A Coulomb centre in an anisotropic trap

(a) A particle in three dimensions has H = p₁² + (4/9)p₂² + (9/4)p₃² − 2/r + x²/4 + y²/4 + z²/4, with ħ = 1 and momenta p₁, p₂, p₃ along x, y, z. Enclose its lowest energy E₀.
(b) As in (a), with H = p₁² + (4/9)p₂² + (9/4)p₃² − 2/r + x²/4 + y²/4 + z².
(c) As in (a), with H = p₁² + (4/9)p₂² + (9/4)p₃² − 2/r + x²/4 + y²/4 + 4z².

Bounds are rounded outwards (lower ones down, upper ones up). Gaps and percentages come from the rounded numbers as printed.

(a) Split the coefficient of pᵢ² as sᵢ² + tᵢ². Expanding Σ‖(sᵢ∂ᵢ + κxᵢ/r)ψ‖² ≥ 0 gives Σsᵢ²pᵢ² ≥ (κ/r)Σsᵢ(1 − xᵢ²/r²) − κ², and the last sum is at least that of the two smallest sᵢ, so κ can be set to cancel the Coulomb term. The rest of each kinetic term goes to the trap, as t²p² + w²x² ≥ tw.

All of the kinetic energy: s = (1, 2/3, 3/2) needs κ = 2/(2/3 + 1) = 6/5, so E₀ ≥ −36/25 = −1.44.

One share for all axes: s = (12/13, 8/13, 18/13) leaves t = (5/13, 10/39, 15/26), and needs κ = 2/(8/13 + 12/13) = 13/10, so E₀ ≥ −169/100 + 5/26 + 5/39 + 15/52 = −1054/975 > −1.09.

A share for each axis: s = (12/13, 16/25, 9/10) leaves t = (5/13, 14/75, 6/5), and needs κ = 2/(16/25 + 9/10) = 100/77, so E₀ ≥ −10000/5929 + 5/26 + 7/75 + 3/5 > −0.81.

A radial state sees the averages over the axes, (133/108)(−∇² + V) with V = 27r²/133 − 216/(133r); call the bracket's lowest level ε. Take ψ = (1 + 5r/3)φ with φ = e^(−5r/3), so that ψ′/φ = −25r/9. Averaging over the normalized φ², ⟨rⁿ⁺¹⟩/⟨rⁿ⟩ = 3(n + 3)/10, so ⟨1/r⟩ = 5/3, ⟨r⟩ = 9/10, ⟨r²⟩ = 27/25, ⟨r³⟩ = 81/50 and ⟨r⁴⟩ = 729/250. Then
  norm = ⟨25r²/9 + 10r/3 + 1⟩ = 3 + 3 + 1 = 7
  kinetic = ⟨625r²/81⟩ = 25/3
  potential = ⟨75r⁴/133 + 90r³/133 + 27r²/133 − 600r/133 − 720/133 − 216/(133r)⟩ = 2187/1330 + 729/665 + 729/3325 − 540/133 − 720/133 − 360/133 = −61317/6650
and ε ≤ (25/3 − 61317/6650)/7 < −0.12. Hence, from the unrounded value, E₀ ≤ (133/108)ε ≤ −17701/113400 < −0.15.

So −0.81 ≤ E₀ ≤ −0.15, a gap of 40% of the kinetic energy (1.66). Numerically (uncertified) E₀ ≈ −0.387. On the same scale the lower bounds −1.44, −1.09 and −0.81 miss it by 63%, 42% and 25%, and the upper by 14%.

(b) All of the kinetic energy: s = (1, 2/3, 3/2) needs κ = 2/(2/3 + 1) = 6/5, so E₀ ≥ −36/25 = −1.44.

One share for all axes: s = (12/13, 8/13, 18/13) leaves t = (5/13, 10/39, 15/26), and needs κ = 2/(8/13 + 12/13) = 13/10, so E₀ ≥ −169/100 + 5/26 + 5/39 + 15/26 = −3091/3900 > −0.80.

A share for each axis: s = (12/13, 16/25, 9/10) leaves t = (5/13, 14/75, 6/5), and needs κ = 2/(16/25 + 9/10) = 100/77, so E₀ ≥ −10000/5929 + 5/26 + 7/75 + 6/5 > −0.21.

A radial state sees the averages over the axes, (133/108)(−∇² + V) with V = 54r²/133 − 216/(133r); call the bracket's lowest level ε. Take ψ = (1 + 2r)φ with φ = e^(−2r), so that ψ′/φ = −4r. Averaging over the normalized φ², ⟨rⁿ⁺¹⟩/⟨rⁿ⟩ = (n + 3)/4, so ⟨1/r⟩ = 2, ⟨r⟩ = 3/4, ⟨r²⟩ = 3/4, ⟨r³⟩ = 15/16 and ⟨r⁴⟩ = 45/32. Then
  norm = ⟨4r² + 4r + 1⟩ = 3 + 3 + 1 = 7
  kinetic = ⟨16r²⟩ = 12
  potential = ⟨216r⁴/133 + 216r³/133 + 54r²/133 − 864r/133 − 864/133 − 216/(133r)⟩ = 1215/532 + 405/266 + 81/266 − 648/133 − 864/133 − 432/133 = −5589/532
and ε ≤ (12 − 5589/532)/7 = 795/3724 < 0.22. Hence, from the unrounded value, E₀ ≤ (133/108)ε ≤ 265/1008 < 0.27.

So −0.21 ≤ E₀ ≤ 0.27, a gap of 23% of the kinetic energy (2.10). Numerically (uncertified) E₀ ≈ 0.116. On the same scale the lower bounds −1.44, −0.80 and −0.21 miss it by 74%, 44% and 16%, and the upper by 7.3%.

(c) All of the kinetic energy: s = (1, 2/3, 3/2) needs κ = 2/(2/3 + 1) = 6/5, so E₀ ≥ −36/25 = −1.44.

One share for all axes: s = (4/5, 8/15, 6/5) leaves t = (3/5, 2/5, 9/10), and needs κ = 2/(8/15 + 4/5) = 3/2, so E₀ ≥ −9/4 + 3/10 + 1/5 + 9/5 = 1/20 = 0.05.

A share for each axis: s = (12/13, 16/25, 9/10) leaves t = (5/13, 14/75, 6/5), and needs κ = 2/(16/25 + 9/10) = 100/77, so E₀ ≥ −10000/5929 + 5/26 + 7/75 + 12/5 > 0.99.

A radial state sees the averages over the axes, (133/108)(−∇² + V) with V = 162r²/133 − 216/(133r); call the bracket's lowest level ε. The state ψ = e^(−a²r²/2) has ⟨rⁿ⁺²⟩/⟨rⁿ⟩ = (n + 3)/(2a²) and ⟨r⟩ = 2/(√π·a), and kinetic energy 3a²/2. So ⟨−∇² + V⟩ = 3a²/2 + 243/(133a²) − 432a/(133√π), which has a minimum near a = 1.24, and a = 4/3 gives ε ≤ 8/3 + 2187/2128 − 576/(133√π) < 1.26. Hence, from the unrounded value, E₀ ≤ (133/108)ε ≤ 23585/5184 − 16/(3√π) < 1.55.

So 0.99 ≤ E₀ ≤ 1.55, a gap of 19% of the kinetic energy (2.99). Numerically (uncertified) E₀ ≈ 1.318. On the same scale the lower bounds −1.44, 0.05 and 0.99 miss it by 92%, 42% and 11%, and the upper by 7.8%.